Quantum bond vibrations in a C₁₆H₁₄ skeleton with two six-membered rings

In a Su–Schrieffer–Heeger model without Coulomb terms, 16 π electrons in all, each of spin ½, move on 16 carbon atoms, bonded along 1–2–3–4–5–6–7–8–9–10–5, 3–11–12–13–14–15–16–11. The one-electron matrix h has −t on each of the 17 bonds, and each t is the coordinate of its own untruncated oscillator, with the potential (t − 1)²/κ and the quantum ω. In units of an unstrained bond's hopping, κ = 0.8 and ω = 0.1. Enclose the ground energy E, counted from the free oscillators' zero-point energy.

Bounds are rounded outwards (lower ones down, upper ones up), and both terms of a bond's energy are rounded so as to lower it. The tables' gaps come from the printed numbers.

At t = 1, det(x + h) = (x − 1)³(x + 1)³(x¹⁰ − 14x⁸ + 70x⁶ − 148x⁴ + 117x² − 16). The occupied Hückel levels are −2.287, −2.071, −1.685, −1.213, −1.000, −1.000, −1.000, −0.413, which give −21.338. A Lewis structure that doubles 1–2, 3–4, 5–10, 6–7, 8–9, 11–16, 12–13, 14–15, at t = 1.8, gives E ≤ −8·2.8 = −22.4.

At any geometry the electrons' energy is at least −tr|X|, with X = h − μ, and tr|X| ≤ tr(A + XA⁻¹X)/2 for every matrix A > 0. That is quadratic in the t's, so H lies above a set of softened harmonic oscillators. For μ = 0 and a diagonal A, each atom adds −A/2. A bond gains −ct², with c the mean of 1/A on its two atoms, and its ground energy is −c/(1 − κc) + (ω/2)(√(1 − κc) − 1).
A = 2.3, as in McClelland's bound, gives E ≥ −16·1.15 − 17(0.6667 + 0.0097) = −29.8988. Better, take A = 1.7 on the one atom with one bond, 2.2 on the twelve atoms with two bonds and 2.6 on the three atoms with three bonds:
one bond of type 1–2: c = 195/374, 1 − κc = 109/187, energy −0.8945 − 0.0119
eight bonds of type 2–2: c = 5/11, 1 − κc = 7/11, energy −0.7143 − 0.0102
seven bonds of type 2–3: c = 60/143, 1 − κc = 95/143, energy −0.6316 − 0.0093
one bond of type 3–3: c = 5/13, 1 − κc = 9/13, energy −0.5556 − 0.0084
So E ≥ −(1·1.7 + 12·2.2 + 3·2.6)/2 − 1·0.9064 − 8·0.7245 − 7·0.6409 − 1·0.564 = −29.7027.

From above, relaxing the bonds to t = 1 + κp, with p the bond order, moves the levels to −3.35, −3.11, −2.55, −1.80, −1.58, −1.55, −1.54, −0.80, at an elastic cost of 5.630. From the unrounded levels, that determinant gives E ≤ −26.922, and mixing in states with one phonon and one electron–hole pair gives E ≤ −26.976 (40 ms). The unrounded levels' HOMO–LUMO gap goes from 0.826 to 1.595. The tables give upper minus lower bound relative to the upper bound's gain over Hückel, here 5.638. The choice A = |X|, with μ at the Fermi level, makes the inequality exact at one geometry. At the relaxed one its diagonal is 1.63, 2.08, 2.22, 1.85, 2.33, 1.97, 2.06, 2.00, 2.06, 1.97, 2.30, 1.98, 2.05, 2.01, 2.05, 1.98. The first two rows are worked above, and each later bound is a separate certificate with a full matrix A.
A | E ≥ | gap
a number | −29.8988 | 52%
by number of bonds | −29.7027 | 48%
|X| with every t ≈ 1.50 | −27.577 | 11%
|X| at the relaxed geometry | −27.156 | 3.2%
optimized (8 ms) | −27.155 | 3.2%

At the relaxed geometry the comparison potential touches the true one and is convex, so for classical nuclei that geometry is the global minimum (to 10⁻⁶ in energy). The optimized A leaves frequencies of 0.59 to 0.83 times ω. Against the determinant it loses 0.233, 0.83% of that in the potential's minimum and 99.17% in zero-point energy, while the phonon admixture gains 0.054. Uncertified:
bonds | Hückel p | relaxed t | mean t in the lower bound
1–2 | 0.89 | 1.75 | 1.74
2–3 | 0.44 | 1.28 | 1.28
3–4 | 0.74 | 1.65 | 1.64
3–11 | 0.39 | 1.27 | 1.27
4–5 | 0.45 | 1.30 | 1.31
5–6, 5–10 | 0.59 | 1.49 | 1.48
6–7, 9–10 | 0.68 | 1.55 | 1.54
7–8, 8–9 | 0.65 | 1.53 | 1.52
11–12, 11–16 | 0.61 | 1.50 | 1.49
12–13, 15–16 | 0.68 | 1.54 | 1.54
13–14, 14–15 | 0.66 | 1.53 | 1.52

one change | range of relaxed t | E ≥, relaxed A | E ≥, optimized A | E ≤ | gap
ω = 0.03 | as above | −26.993 | −26.993 | −26.939 | 0.96%
ω = 0.3 | as above | −27.624 | −27.607 | −27.071 | 9.3%
ω = 0.5 | as above | −28.091 | −28.046 | −27.153 | 15%
ω = 1 | as above | −29.259 | −29.094 | −27.320 | 30%
κ = 0.1 | 1.04 to 1.09 | −22.070 | −22.069 | −22.040 | 4.1%
κ = 0.2 | 1.08 to 1.18 | −22.799 | −22.798 | −22.743 | 3.9%
κ = 0.3 | 1.11 to 1.27 | −23.527 | −23.526 | −23.446 | 3.8%
κ = 1.2 | 1.37 to 2.14 | −30.058 | −30.055 | −29.815 | 2.8%
κ = 1.5 | 1.43 to 2.43 | −32.236 | −32.232 | −31.953 | 2.6%